Zero-point energy of BeH₂ with the exact kinetic energy

In BeH₂, let ρ₁ and ρ₂ be the vectors from the central Be to the two H atoms, in units of 1.329 Å, and θ the angle between them. Put uᵢ = 1/|ρᵢ|, zᵢ = 1 − uᵢ and d = cos θ + 1. With the commonest isotopes and the centre of mass removed, in cm⁻¹,

H = −9.47(∇₁² + ∇₂²) − (1.029∇₁ + 1.029∇₂)² + V₁ + V₂ + 9.47(u₁² + u₂²)(575d + 295d²) + W,
Vᵢ = 109000zᵢ² + 23000zᵢ³ + 10000zᵢ⁶,
W = 320z₁z₂.

The potential was fitted to B3LYP/def2-TZVPP gradients near equilibrium, except for the sixth powers, which were added to keep each Vᵢ above most of its quadratic term. The rounded numbers define H. Bound the lowest of its levels E₀ ≤ E₁ ≤ … with zero angular momentum and no exchange symmetry imposed. All claims are about this model, not about experiment.

Bounds, including any figure marked "at least", are rounded outwards (lower ones down, upper ones up), and the coefficients of inequalities in the safe direction. Gaps and percentages come from the printed bounds.

Three steps lead to a solvable operator below H. The term with the sum of gradients is the central Be atom's kinetic energy, which is nonnegative and is dropped. By Sturm's theorem Vᵢ ≥ 94000zᵢ². And completing squares, 320z₁z₂ ≥ −160(z₁² + z₂²).

At zero angular momentum ψ depends only on the lengths ρᵢ and on c = cos θ, and on ρ₁ρ₂ψ each −∇ᵢ² acts as −∂²/∂ρᵢ² + uᵢ²L², with L² = −∂_c(1 − c²)∂_c. What is left therefore separates, since both bonds see the same angular operator L² + 575d + 295d². Its lowest levels λ are at least 33.9 and 103.56, as found in Legendre polynomials with the potential among high degrees replaced by its minimum.

Each bond is then a Kratzer problem k(−∂²/∂ρ² + λu²) + Dz², with levels D(1 − g/n²) for g = D/k and n = v + ½ + √(g + λ + ¼), v = 0, 1, …. For Be–H, k = 9.47 and D = 94000 − 160 = 93840, so g ≈ 9909.19 and the lowest has n − √g ≈ 0.671383 and an energy of at least 1253.12. Adding the two bonds' energies at the same λ, for quanta (v₁, v₂, angular), gives E₀ ≥ 2506.24 from (0, 0, 0), E₁ ≥ 3788.08 from (0, 0, 1), E₂ ≥ 4326.68 from (0, 1, 0) and E₃ ≥ 4326.68 from (1, 0, 0) (100 ms).

That bound on E₀ is 324.3 under the best upper bound below, or 11% of E₀. In the best trial state below (uncertified), the central atom's kinetic energy accounts for 165.0 of it, the lowered stretching curves for 150.8 and the cross terms for 1.5; the other 7 is gained by relaxing the state.

Now take ρ₁^102.2 exp(−102ρ₁) ρ₂^102.2 exp(−102ρ₂) (1 − cos θ)^30 times a polynomial in ρ₁, ρ₂ and cos θ. All integrals are rational multiples of its norm (3.2 s). The Ritz energy ε is an upper bound, and with E₁ ≥ 3788.08 and the variance σ², Temple's lower bound is ε − σ²/(3788.08 − ε), provided that the denominator is positive.

degree | functions | ε | σ² | Temple's bound | gap/E₀
0 | 1 | 2834 | 13090 | 2819 | 0.53%
2 | 10 | 2830.8 | 1039 | 2829.6 | 0.042%
4 | 35 | 2830.581 | 14.34 | 2830.565 | 0.00057%
6 | 84 | 2830.57970 | 0.2323 | 2830.57944 | 9.2×10⁻⁶%
8 | 165 | 2830.57968 | 0.004161 | 2830.57967 | 3.5×10⁻⁷%

So 2830.57967 ≤ E₀ ≤ 2830.57968 for BeH₂. The harmonic frequencies of this H are 2246.1, 2033.5, 710.5 and 710.5, and half their sum, 2850.3, is too high by at least 19. The best state has ⟨zᵢ⟩ = 0.0114 and ⟨d⟩ = 0.032, uncertified.

Gaps and ratios use the printed bounds unless stated. Intermediate decimals and uncertified values are each rounded from full precision, but the half sum and the gain from relaxing use the printed ones. The final lower bound is the row of degree 8.